Is the CCSD density matrix that of any state? ClBF⁻ with B–F at 2.3 Å, (4e, 4o)

The model geometry is Cs, with these bond lengths in Å: B–F 1.35; B–Cl 2.05. Angle: Cl–B–F 101°. From there B–F is set to 2.3 Å, the pieces moving rigidly. H is the Coulomb Hamiltonian of 4 electrons in the 4 natural orbitals of a ¹A′ CASSCF/def2-SVP solution, with 14 inner orbitals (11 a′, 3 a″) kept full. This finite model is defined by its integrals in double precision, and its lower bounds say nothing about the continuum.

Orbitals (Cs labels; main atomic weights):
1 (a′): σ(B–F); F 2p 81%, B 2p 10%
2 (a′): on B; B 2s 77%, B 2p 19%
3 (a″): B 2pπ
4 (a′): σ*(B–F); B 2p 60%, F 2p 11%, non-valence 24%

The determinant Φ with occupations |2200⟩ lies at −583.2858 hartree. E is H's lowest singlet eigenvalue, in millihartree (mEh) from there, and −E will be called the correlation energy. Which positivity conditions do the CCSD moments break, and does that take the CCSD energy below E?

Energy bounds are rounded outwards (lower ones down, upper ones up), and the Hartree–Fock, MP2, CCSD and CCSD(T) energies towards E. The bounds' gaps, and the percentages that follow, come from the printed numbers, and are rounded up where marked ≤.

⟨H⟩ is linear in the one- and two-electron density matrices (the moments), so its minimum under conditions that every state obeys is a lower bound, here certified in interval arithmetic. The minimizing moments are called the optimum. With annihilators a, occupations n = a†a and their total N, ⟨B†B⟩ ≥ 0 for any linear combination B of monomials aa (D), a†a† (Q) or a†a (G). For aaa (T1) or a†aa (T2), the three-electron terms cancel in ⟨B†B + BB†⟩ ≥ 0. The moments are spin-invariant, and obey the sum rules ⟨X(N − 4)⟩ = ⟨XS_z⟩ = 0 for X = 1 or a†a.

Full CI (12 ¹A′ functions) gives a state Ψ with the leading weights |2200⟩ 0.935, |2020⟩ 0.046, |0202⟩ 0.015, |1102⟩ 0.0015, |0022⟩ 0.00077, |2002⟩ 0.00076. Ψ proves E ≤ −48.065 and is numerically exact, so a lower bound's gap to that is its own slack. MP2, CCSD (iterated from the CISD amplitudes) and CCSD(T) are floating-point values for the same H, on the restricted Hartree–Fock solution that Φ relaxes to. Its HOMO–LUMO gap is 0.52 hartree. In mEh from Φ, it lies at −0.563, MP2 at −27.145, CCSD at −47.998 and CCSD(T) at −48.049.

The CCSD moments are symmetrized matrix elements between its left (Λ) and right states. They obey the sum rules and give its energy, but since the two states differ, squares need not be positive. Like the optima, they are uncertified. In this selection, n with no arrow counts both spins.
rounded mean of | Ψ | CCSD | DQG+T1+T2 | DQG
n₁ | 1.966 | 1.966 | 1.966 | 1.965
n₂ | 1.903 | 1.905 | 1.903 | 1.901
n₃ | 0.094 | 0.093 | 0.094 | 0.097
n₄ | 0.036 | 0.036 | 0.036 | 0.037
a†₃↑a†₃↓a₂↓a₂↑ | −0.210 | −0.209 | −0.210 | −0.212
a†₄↑a†₄↓a₁↓a₁↑ | −0.125 | −0.125 | −0.125 | −0.126
a†₄↑a†₄↓a₂↓a₂↑ | −0.027 | −0.027 | −0.027 | −0.036

An eigenvalue is the least value of a condition's mean square over B with coefficients of norm 1. For the CCSD moments:
condition | eigenvalue | its operator B
D | −0.00007 | 0.76 a₃↓a₃↑ − 0.62 a₄↓a₄↑ + 0.15 a₂↓a₂↑ + …
Q | −0.00010 | 0.75 a†₁↑a†₁↓ − 0.55 a†₂↑a†₂↓ − 0.21 a†₁↑a†₂↓ + 0.21 a†₁↓a†₂↑ − 0.13 a†₃↑a†₃↓ + …
G | −0.00005 | 0.58 a†₁↑a₄↑ + 0.58 a†₁↓a₄↓ + 0.41 a†₂↑a₄↑ + 0.41 a†₂↓a₄↓ + …
T1 | above −10⁻⁵ | –
T2 | −0.00027 | 0.46 n₃↑a₂↑ + 0.46 n₃↓a₂↑ − 0.35 n₄↑a₁↑ − 0.35 n₄↓a₁↑ − 0.23 a†₂↓a₃↓a₃↑ + …

CCSD violates D, for example on orbitals 3 [B 2pπ] and 4 [σ*(B–F)]. For B = a₄↑a₃↑, B†B = n₃↑n₄↑ has the mean 0.000813 in Ψ, but −0.000002 in CCSD.

CCSD violates Q, for example on orbitals 1 [σ(B–F)] and 4 [σ*(B–F)]. Take B₁ = a†₄↑a†₄↓ and B₂ = a†₁↑a†₁↓.
rounded mean of | Ψ | CCSD
B₁†B₁ = (1−n₄↑)(1−n₄↓) = 1 − n₄↑ − n₄↓ + n₄↑n₄↓ | 0.981830 | 0.981882
B₂†B₂ = (1−n₁↑)(1−n₁↓) = 1 − n₁↑ − n₁↓ + n₁↑n₁↓ | 0.015953 | 0.015884
B₁†B₂ = a₄↓a₄↑a†₁↑a†₁↓ = a†₁↑a†₁↓a₄↓a₄↑ | −0.124820 | −0.124933
In the last column the cross term's size exceeds the Cauchy–Schwarz limit √(0.981882×0.015884) = 0.124885. For B = 4B₁ + 31B₂, ⟨B†B⟩ = 16×0.981882 + 961×0.015884 − 248×0.124933 = −0.008748, against 0.084753 in Ψ.

CCSD violates G, for example on orbitals 1 [σ(B–F)], 2 [on B] and 4 [σ*(B–F)]. Take B₁ = a†₄↓a₁↓, B₂ = a†₁↑a₄↑ and B₃ = a†₂↑a₄↑.
rounded mean of | Ψ | CCSD
B₁†B₁ = n₁↓(1−n₄↓) = n₁↓ − n₁↓n₄↓ | 0.98148 | 0.98139
B₂†B₂ = (1−n₁↑)n₄↑ = n₄↑ − n₁↑n₄↑ | 0.01665 | 0.01662
B₃†B₃ = (1−n₂↑)n₄↑ = n₄↑ − n₂↑n₄↑ | 0.00229 | 0.00150
B₁†B₂ = a†₁↓a₄↓a†₁↑a₄↑ = a†₁↑a†₁↓a₄↓a₄↑ | −0.12482 | −0.12493
B₁†B₃ = a†₁↓a₄↓a†₂↑a₄↑ = −a†₁↓a†₂↑a₄↓a₄↑ | 0.02655 | 0.02666
B₂†B₃ = −n₄↑a†₂↑a₁↑ | −0.00405 | −0.00418
For B = B₁ + 10B₂ + 10B₃, the last column gives ⟨B†B⟩ = 0.98139 + 100×0.01662 + 100×0.00150 − 20×0.12493 + 20×0.02666 − 200×0.00418 = −0.00801, against 0.10008 in Ψ.

The lower bounds L are:
conditions | L | gap over −E | seconds
DQ | −56.022 | 17% | 0.02
DQG | −48.618 | 1.2% | 0.03
DQG+T1 | −48.089 | 0.050% | 0.03
DQG+T1+T2 | −48.066 | ≤ 0.0021% | 0.08
Each comes with an identity ⟨H⟩ − L = a sum of squares, which holds for any moments that obey the sum rules. Split by condition, the certificates found give, in mEh:
certificate | moments | D | Q | G | T1 | T2 | rounding | ⟨H⟩ − L
DQ | Ψ | 6.619 | 1.337 | – | – | – | 0.001 | 7.957
DQ | CCSD | 6.672 | 1.352 | – | – | – | 0.000 | 8.024
DQG | Ψ | 0.133 | 0.129 | 0.290 | – | – | 0.001 | 0.553
DQG | CCSD | 0.140 | 0.223 | 0.258 | – | – | −0.001 | 0.620
DQG+T1 | Ψ | 0.009 | 0.002 | 0.012 | 0.000 | – | 0.001 | 0.024
DQG+T1 | CCSD | 0.009 | 0.016 | 0.042 | 0.024 | – | 0.000 | 0.091
DQG+T1+T2 | Ψ | 0.000 | 0.000 | 0.000 | 0.000 | 0.000 | 0.001 | 0.001
DQG+T1+T2 | CCSD | 0.000 | 0.000 | 0.002 | 0.009 | 0.058 | −0.001 | 0.068

CCSD is at least 0.067 mEh above E (about 0.14% of −E), although no state has its moments. CCSD(T) is at least 0.016 mEh above E (about 0.033% of −E). MP2 is at least 20.920 mEh above E (about 44% of −E).